Three charged spinless bosons on a sphere around a monopole

Three charged spinless bosons move on a continuous sphere of radius R = 2 bohr, pierced evenly by three flux quanta (all Landau levels, no Zeeman term). In units of R and ħ²/mR², and with kinetic momenta π, H = Σ½πᵢ² + ΣV over three pairs, with V = 2/r along the chord r. E is the lowest level with L = 3/2.

Bounds are rounded outwards (lower ones down, upper ones up). Gaps come from the printed numbers.

Shells l = 3/2, 5/2, 7/2, 9/2, … have energies 0.75, 3.25, 6.75, 11.25, … This symmetry first occurs in the configuration (3/2)³, and has 1, 2, 2, 1, 1, 3, 1, … multiplets at kinetic energies 2.25, 4.75, 7.25, 8.25, 9.75, 10.75, 12.75, … So r ≤ 2 gives E ≥ 2.25 + 3 × 1 = 5.25.

In Legendre polynomials 1/r = ΣPₖ and r = 4/3 − (4/5)P₁ − (4/21)P₂ − (4/45)P₃ − … By exchange symmetry and angular momentum J, that state and the first of some other symmetries have these numbers of pairs.
pair | J | ⟨1/r⟩ = ⟨P₀⟩ + ⟨P₁⟩ + … | ⟨r⟩ | L = 3/2 | L = 5/2 | L = 9/2
(3/2)², symmetric | 1 | 1 − 11/25 + 1/25 + 3/175 = 108/175 | 176/105 | 21/10 | 8/5 | 0
(3/2)², symmetric | 3 | 1 + 9/25 + 1/25 + 1/1225 = 1716/1225 | 2288/2205 | 9/10 | 7/5 | 3
For L = 3/2, first order is 2.25 + 2 × (1.2960 + 1.2607), so E ≤ 7.364. Bazley's V ≥ Π(ΠV⁻¹Π)⁻¹Π, with Π projecting on this configuration, puts 1/⟨r⟩ for ⟨1/r⟩, giving 2.25 + 2 × (1.2528 + 0.8674) ≈ 6.490, but the untouched levels start at 4.75, so only that much is proved.

Projecting V + c on all products under a kinetic cut leaves the others above cut − 3c. For example 1/(V + 13.3) ≈ 0.0661 − 0.00677P₁ − 0.00542P₂ − 0.00448P₃ − … Against Rayleigh–Ritz there, relative to the Coulomb shift 4.51:
cut | multiplets | c | lower | upper | gap | time
7.25 | 3 | 0.1 | 6.614 | 6.864 | 5.5% | 7 ms
12.75 | 10 | 1.9 | 6.722 | 6.782 | 1.3% | 10 ms
18.75 | 21 | 3.9 | 6.734 | 6.774 | 0.89% | 40 ms
30.25 | 48 | 7.8 | 6.745 | 6.766 | 0.47% | 0.18 s
46.75 | 97 | 13.3 | 6.749 | 6.764 | 0.33% | 1.6 s
At the last cut c = 0 would give 6.739. Altogether 6.749 ≤ E ≤ 6.764. In the trial state's main configurations, the projected (and trial) state has weight 0.898 (0.890) in (3/2)³, 0.090 (0.097) in (3/2)²(5/2), 0.009 (0.010) in (3/2)(5/2)² and 0.002 (0.002) in (3/2)(5/2)(7/2), and its pairs average P₁ ≈ −0.276 (−0.277), P₂ ≈ −0.040 (−0.043) and P₃ ≈ 0.022 (0.022).

The same method encloses those other symmetries' lowest levels.
symmetry | first in | first order | lowest level | against E
L = 5/2 | (3/2)³ | 2.25 + 2 × (0.9874 + 1.9611) ≈ 8.147 | [7.281, 7.318] | 0.517 to 0.569 above
L = 9/2 | (3/2)³ | 2.25 + 2 × (4.2024) ≈ 10.655 | [8.393, 8.446] | 1.629 to 1.697 above